Torsional levels of (E)-3-bromoacrolein

Let φ be the O–C–C–C dihedral angle of (E)-3-bromoacrolein (SMILES O=C/C=C/Br). In cm⁻¹, on 2π-periodic functions,

H = −(d/dφ)F(d/dφ) + V, F = 3.16 + 0.59 cos φ + 0.18 cos 2φ,
V = 1563 + 101 cos φ − 1357 cos 2φ + 155 cos 3φ + 50 cos 4φ.

V was fitted to MP2/def2-TZVP energies along a relaxed scan (rms error 9 cm⁻¹), and F to the inverse reduced moment of inertia; the rounded numbers define H. Let E₀ < E₁ < … be the levels whose states are even in φ. Bound the ground level E₀ and the spacings above it, and find what they prove about the shape of (E)-3-bromoacrolein. All claims are about this model, not about experiment.

Bounds, including derived ones, the tabulated min U and any figure marked "at least", are rounded outwards (lower ones down, upper ones up). Percentages come from the printed numbers.

Between 0° and 180°, V peaks at 93° (2980.5). The well at 0° has V = 512.000 and V″ = 3132.00, so its harmonic quantum is √(2·3.93000·3132.00) = 156.900 and its harmonic ground level 590.450. The well at 180° has V = 0.000 and V″ = 6124.00, so its harmonic quantum is √(2·2.75000·6124.00) = 183.527 and its harmonic ground level 91.764.

For any S(φ), Barta's inequality with exp S gives E₀ ≥ min U, where U = V − (FS′)′ − FS′². A cosine series S makes U a polynomial in cos φ, whose minimum is checked by Sturm's theorem.

S = −27.4 cos φ gives U ≈ 410.6 − 93.9 cos φ − 254.5 cos 2φ + 258.3 cos 3φ + 83.8 cos 4φ, with the minima 77.6 at 44° and 75.3 at 180°.

S = −29.59 cos φ + 0.875 cos 2φ gives a U with the minima 91.609 at 50° and 90.881 at 173°.

S = −29.8381812 cos φ + 1.61596863 cos 2φ + 0.35255281 cos 3φ gives a U with the minima 91.104972 at 168° and 91.104971 at 180°.

cosines in S | best min U found | distance to the upper bound 91.104992, relative to the zero-point energy 91.1 | time
1 | 75.3 | 17% | 70 ms
2 | 90.88 | 0.25% | 100 ms
3 | 91.104971 | 2.3×10⁻⁵% | 200 ms

Excited levels need another argument. Keep cos mφ for m ≤ M. Within the omitted waves H ≥ 2.73m², and only the first 4 of them couple back, so a finite matrix bounds every level from below. That floor passes E₂ only from m ≈ √(590.2/2.73) = 14.7. The upper ends are Ritz values, and the results after this table use M = 36. Rows that would repeat the one above are left out.

M | E₀ | E₂ | time
6 | [−255, 155] | [220, 1068] | 8 ms
12 | [39, 94] | [303, 591] | 10 ms
18 | [91.081, 91.116] | [574, 591] | 20 ms
24 | [91.104984, 91.104999] | [590.191439, 590.191440] | 20 ms
30 | [91.104991, 91.104992] | [590.191439, 590.191440] | 20 ms

In this table Barta's bound with 3 cosines is passed at M = 24. The lowest harmonic level, 91.764, is too high by at least 0.65.

With E₁ in [450.4619, 450.4620], the spacing E₁ − E₀ is 359.35 to 359.36. The same truncation works in the other sector, where the bounds are subtracted before rounding. Among sin mφ, the lowest level is 180.98 to 180.99 above E₀. E₀ is about 2889.4 below the lowest peak, at 93°.

Which levels belong to the well at 0°? A Ritz vector's residual, over the certified distance to the neighbouring levels, bounds the error in any probability (Davis–Kahan), here by 3×10⁻⁶. The weights from 0° to 93°, with its symmetric images, are:

level | energy | weight
E₀ | [91.104991, 91.104992] | ≤ 0.001
E₁ | [450.4619, 450.4620] | ≤ 0.001
E₂ | [590.191439, 590.191440] | ≥ 0.999

So E₂ is the first of these levels to lie mostly in that range, and it is below the well's rim, 2980.5. That conformer of (E)-3-bromoacrolein is 499.08 to 499.09 cm⁻¹ above the ground level. Against the well at 180°, the minima alone would say 512.00, and the harmonic levels 498.69.

Gaps and ratios use the printed bounds unless stated. Intermediate decimals and uncertified values are each rounded from full precision, but the harmonic levels and the differences between wells use the printed ones.